An acceptor in a spherical valence band without spin–orbit coupling in an exchange field

The Luttinger parameters are γ₁ = 1 and γ₂ = γ₃ = 0.4. With spin-1 matrices J, in effective atomic units, H = 1.3p² − 1.2(p·J)² − 0.2J_z − 1/r. Enclose E, the lowest level with F_z = L_z + J_z = 0 and even parity, in the 3D continuum.

Bounds are rounded outwards (lower ones down, upper ones up). Gaps and percentages come from the printed numbers.

The bands' inverse masses are 0.2 and 2.6. At p = 0 the states J_z = 1, 0, −1 have energies −0.2, 0 and 0.2, so the lowest edge is E₀ = −0.2. The kinetic energy is ½p·Gp for a 9×9 matrix G, whose symmetric choice has eigenvalues −1 (×3), 1.4 (×5) and 5. The momenta commute, so 1.2iε_abc J_c can be added to G_ab for free, which makes them 0.2 (×8) and 7.4.

The kinetic energy is at least 0.1p², and the sector's lowest Coulomb level has n = 1, so E ≥ −1/(2·0.2·1²) − 0.2 ≥ −2.700. From above, the trial function e^(−λr) with nℓ, m, spin = 1s, 0, 0 has ⟨H⟩ = 0.5λ² − λ, and λ = 1 gives E ≤ −0.5.

To prove E ≥ ε, show that H − ε has no negative eigenvalue. For a share t of the kinetic energy, write H − ε = [t(p² + λ²)/2 − 1/r] + W. The bracket is diagonal in the Sturmians, which are Coulomb functions with the common exponent λ and ⟨1/r⟩ = 1. Its entries are tλn − 1, with n = radial nodes + ℓ + 1, so only the first few are negative. W is a sum of squares ‖Xψ‖². Projecting each Xψ on a few Sturmians can only lower it, and leaves a finite matrix (Bazley–Fox).

Take t = 0.19, λ = 4.3 and ε = −1.957, so that W = ½p·(G − 0.19)p + diag(0.00045, 0.20045, 0.40045). Drop the last term, which is positive. Let c₁ to c₁₀ be ψ's coefficients on (nℓ, m, spin) = (1s, 0, 0), (2s, 0, 0), (3s, 0, 0), (3d, 1, −1), (3d, 0, 0), (3d, −1, 1), (4s, 0, 0), (4d, 1, −1), (4d, 0, 0), (4d, −1, 1). The bracket is nonnegative on all others, and on these it gives
  −0.183c₁² + 0.634c₂² + 1.451c₃² + 1.451c₄² + 1.451c₅² + 1.451c₆² + 2.268c₇² + 2.268c₈² + 2.268c₉² + 2.268c₁₀².
Projected on n ≤ 3, the term in p·(G − t)p adds
  1.567(c₁ + (√2/3)c₂ − (√3/3)c₃ + (80√2/81)c₄ − 1.613c₅ + (80√2/81)c₆ − (1/3)c₇ + (80√3/243)c₈ − 0.6584c₉ + (80√3/243)c₁₀)²
  + 1.742(c₂ − (√2/2)c₇ + (40√6/81)c₈ − (80√2/81)c₉ + (40√6/81)c₁₀)²
  + 0.06402(c₄ − (80√3/201)c₅ + (40/67)c₆ + (√6/6)c₈ − 0.2814c₉ + (20√6/201)c₁₀)²
  + 0.04634(c₅ − 0.3838c₆ + (√6/6)c₉ − 0.1567c₁₀)²
  + 0.03438(c₆ + (√6/6)c₁₀)²
  + 0.05335(c₈ − (80√3/201)c₉ + (40/67)c₁₀)²
  + 0.03861(c₉ − 0.3838c₁₀)²
  + 0.02865(c₁₀)².
The sum has the diagonal 1.38, 2.72, 1.97, 4.57, 5.60, 4.57, 3.31, 5.39, 6.42, 5.39. Eliminating c₁₀ down to c₁ gives the pivots 5.39, 4.05, 3.04, 2.47, 4.14, 2.74, 1.99, 1.52, 0.993, 0.016. With no negative pivots, E ≥ −1.957.

Now every square is projected on n ≤ N + 1 and ℓ ≤ max ℓ + 1. The upper bound is Rayleigh–Ritz's on n ≤ N, with its own λ, and both are checked in interval arithmetic.
N | max ℓ | functions | λ | t | lower | upper | gap/binding | seconds, given λ
1 | 0 | 1 | 4 | 0.194 | −1.77 | −0.5 | 0.90 | 0.05
2 | 1 | 2 | 3.5 | 0.198 | −1.72 | −0.5 | 0.86 | 0.04
3 | 2 | 6 | 3.5 | 0.198 | −1.652 | −1.528 | 0.087 | 0.05
5 | 4 | 17 | 3.5 | 0.198 | −1.630 | −1.596 | 0.024 | 0.04
7 | 5 | 31 | 3.5 | 0.198 | −1.6233 | −1.6115 | 0.0083 | 0.06
10 | 6 | 64 | 3.5 | 0.198 | −1.6200 | −1.6153 | 0.0033 | 0.05
14 | 7 | 104 | 3.5 | 0.198 | −1.6186 | −1.61701 | 0.0011 | 0.1
20 | 8 | 200 | 3.5 | 0.198 | −1.61792 | −1.61741 | 3.6e-4 | 0.2
28 | 10 | 358 | 3.5 | 0.198 | −1.61767 | −1.617482 | 1.3e-4 | 0.5
40 | 13 | 634 | 3.5 | 0.198 | −1.617563 | −1.617499 | 4.5e-5 | 2
The binding energy obeys 1.417499 ≤ E₀ − E ≤ 1.417563, and relative gaps use its lower end. The earlier lower bounds fall short of the best upper one by 76% (heaviest mass) and 24% (the worked projection).

Keeping only the lowest angular momenta, at N = 20 and the same λ, with t searched afresh:
max ℓ | its weight in ψ at N = 40 (uncertified) | lower | upper
0 | 0.7679 | −1.75 | −0.4
2 | 0.2320 | −1.61792 | −1.61740
4 | 2.0e-6 | −1.61792 | −1.61741
6 | 1.2e-11 | −1.61792 | −1.61741

The best Ritz function's moments (uncertified), with the first trial's in brackets, are ⟨1/r⟩ ≈ 3.22 (1.00), ⟨r⟩ ≈ 0.524 (1.50), ⟨p²⟩ ≈ 15.2 (1.00), ⟨J_z⟩ ≈ 0.0332 (0) and ⟨J_z²⟩ ≈ 0.141 (0).

Other levels, bounded the same way:
sector | level | lower | upper | level − E ≥ | ≤
F_z = 1, even | 1 | −1.7495 | −1.7493 | −0.1321 | −0.1317
F_z = 1, odd | 1 | −0.7493 | −0.7492 | 0.8681 | 0.8684
F_z = 0, odd | 1 | −0.6687 | −0.6686 | 0.9487 | 0.9490

Varying the coefficient of −J_z:
coefficient of −J_z | E₀ | binding at least | at most
0 | 0 | 1.6141 | 1.6144
0.1 | −0.1 | 1.5150 | 1.5152
0.2 | −0.2 | 1.4174 | 1.4176
0.4 | −0.4 | 1.2275 | 1.2278
0.8 | −0.8 | 0.8704 | 0.8708